Band minimum with anisotropic spin–orbit coupling, in a rectangular lattice with plane group pg

A spin-½ particle in the infinite plane has H = p² + 0.8 p₁σy − 0.4 p₂σx + V, where p₁ and p₂ are the components of −i∇ along ∇x and across it (on the side of ∇y), and

V = 0.3 C₁ + 0.4 C₂ + 0.3 C₃
C₁ = cos x
C₂ = sin x cos y
C₃ = sin 2x sin y

The coordinates are the phases bᵢ·r of the cell's reciprocal basis, so ∇² = ∂x² + 1.5∂y², with energies in units of ħ²b₁²/2m. Reciprocal vectors G = (h, j) have integer entries, and |G|² = h² + 1.5j². Bound its least energy E₁ over all Bloch vectors.

Bounds are rounded outwards (lower ones down, upper ones up), and squared distances are rounded up. Percentages come from the printed numbers.

Term by term V ≥ −(0.3×1 + 0.4×1 + 0.3×1) = −1, and subdividing the cell proves V ≥ v = −0.625. First bound E₀, the least energy of p² + V, whose eigenfunction is positive and so fully symmetric.

function | t = p² | mean square
f₁ = 1 | 0 | 1
f₂ = cos x | 1 | 1/2
f₃ = sin x sin y | 2.5 | 1/4
f₄ = sin x cos y | 2.5 | 1/4
f₅ = cos 2x | 4 | 1/2
f₆ = sin 2x sin y | 5.5 | 1/4
f₇ = sin 2x cos y | 5.5 | 1/4
f₈ = sin 3x sin y | 10.5 | 1/4

C₁f₁ = f₂
C₂f₁ = f₄
C₃f₁ = f₆
Vf₁ = 0.3 f₂ + 0.4 f₄ + 0.3 f₆
C₁f₂ = (1/2) f₁ + (1/2) f₅
C₂f₂ = (1/2) f₇
C₃f₂ = (1/2) f₃ + (1/2) f₈
Vf₂ = 0.15 f₁ + 0.15 f₃ + 0.15 f₅ + 0.2 f₇ + 0.15 f₈

Orthogonal to f₁ and f₂, p² + V ≥ t + v ≥ 2.5 − 0.625 = 1.875. So E = −0.069 is a lower bound if the Schur complement of p² + V − E on f₁ and f₂ is nonnegative. Each other function lowers that by at most the product of its couplings over t + v − E, which leaves [[a, b], [b, c]], with
a = 0.069 − 0.04/1.944 − 0.0225/4.944 ≥ 0.0438
c = 0.5345 − 0.005625/1.944 − 0.01125/3.444 − 0.01/4.944 − 0.005625/9.944 ≥ 0.5257
b = 0.15
As a > 0 and ac ≥ b², E₀ ≥ −0.069. From above, f₁ + u f₂ has energy (0.3 u + 0.5 u²)/(1 + 0.5 u²), and u = −0.29 gives E₀ ≤ −0.043. More functions give −0.0628 ≤ E₀ ≤ −0.0627.

Without V the least energy is min [p² − 0.8 |p|] = −0.16, so E₁ ≥ −0.785. Multiplying the minimizing spinor plane wave by that eigenfunction gives E₁ ≤ E₀ − 0.16 ≤ −0.222. Completing squares, H = (p₁ + 0.4σy)² + (p₂ − 0.2σx)² − 0.2 + V. A gauge field, even a matrix one, can't bring the kinetic energy below that of the spinor's modulus, so this diamagnetic inequality gives E₁ ≥ E₀ − 0.2 ≥ −0.263. Or give a share s of p² to the spin terms and the rest to V, and add the two parts' least energies. These rows include the best of s = 0.1, 0.2, …, 0.9:

s | spin part ≥ | lattice part ≥ | E₁ ≥
0.5 | −0.320 | −0.115 | −0.435
0.7 | −0.229 | −0.167 | −0.396
0.9 | −0.178 | −0.289 | −0.467

V's symmetries, with the spin turned to match, and time reversal leave 1/4 of the zone, a quadrilateral with corners Γ = (0, 0), X = (1/2, 0), Y = (0, 1/2) and S = (1/2, 1/2). Keep 82 spinor waves, and use H ≥ p² − 0.8 |p| − 0.625 on the rest, with |p| ≥ |G| − max |k|, in a Schur complement at energy 0.7, to get a lower matrix. Cut the domain into cells, and let μ be the lower matrix's least eigenvalue at k, which is at most the lowest band there. For any point c, μ − |k − c|² is concave in k, so its least value at the corners bounds the whole cell. With rounded entries, eight triangles give E₁ ≥ −0.229:

corners | μ there | c | squared distance to c | least difference
Γ, Y, S | −0.113, 0.031, 0.022 | (0.2, 0.2) | 0.100, 0.175, 0.225 | −0.213
Γ, (1/4, 0), (1/4, 1/4) | −0.113, −0.205, −0.162 | (0.25, 0.07) | 0.070, 0.008, 0.049 | −0.213
(1/4, 0), (3/8, 0), (3/8, 1/8) | −0.205, −0.223, −0.214 | (0.38, 0.04) | 0.020, 0.003, 0.011 | −0.226
(1/4, 0), (3/8, 1/8), (1/4, 1/4) | −0.205, −0.214, −0.162 | (0.33, 0.08) | 0.016, 0.006, 0.050 | −0.221
(1/4, 1/4), (3/8, 1/8), (1/2, 1/4) | −0.162, −0.214, −0.178 | (0.38, 0.13) | 0.039, 0.001, 0.036 | −0.215
(1/4, 1/4), (1/2, 1/4), S | −0.162, −0.178, 0.022 | (0.41, 0.25) | 0.026, 0.009, 0.102 | −0.188
(3/8, 0), X, (3/8, 1/8) | −0.223, −0.216, −0.214 | (0.41, 0.04) | 0.004, 0.011, 0.013 | −0.227
(3/8, 1/8), X, (1/2, 1/4) | −0.214, −0.216, −0.178 | (0.46, 0.07) | 0.012, 0.009, 0.051 | −0.229

Ritz's value at about (0.400, 0), found by the bisection below, gives E₁ ≤ −0.223407. The slack is the distance to the best upper bound, as a share of E₀ − E₁ ≈ 0.161. Now bisect the worst cell repeatedly, each half keeping its parent's bound if that is better. Here the corner values and distances aren't rounded.

method | E₁ ≥ | slack | time
diamagnetic | −0.263 | 25% | –
sharing, s = 0.7 | −0.396 | 107% | –
two triangles | −0.250 | 17% | 17 ms
eight triangles | −0.2262 | 1.7% | 0.1 s
30 triangles | −0.223476 | 0.043% | 0.4 s
120 triangles | −0.223410 | 0.0019% | 1.1 s

So −0.223410 ≤ E₁ ≤ −0.223407. At Γ the band is at least −0.113, so the minimum isn't there. The spin terms gain between 1.00 and 1.01 times what they do without V. At other couplings:

spin–orbit terms times | E₀ − E₁ | without V | a near-best k
0.5 | [0.040, 0.041] | 0.040 | (0.20, 0)
1 | [0.160, 0.161] | 0.160 | (0.40, 0)
1.5 | [0.361, 0.362] | 0.360 | (0.40, 0)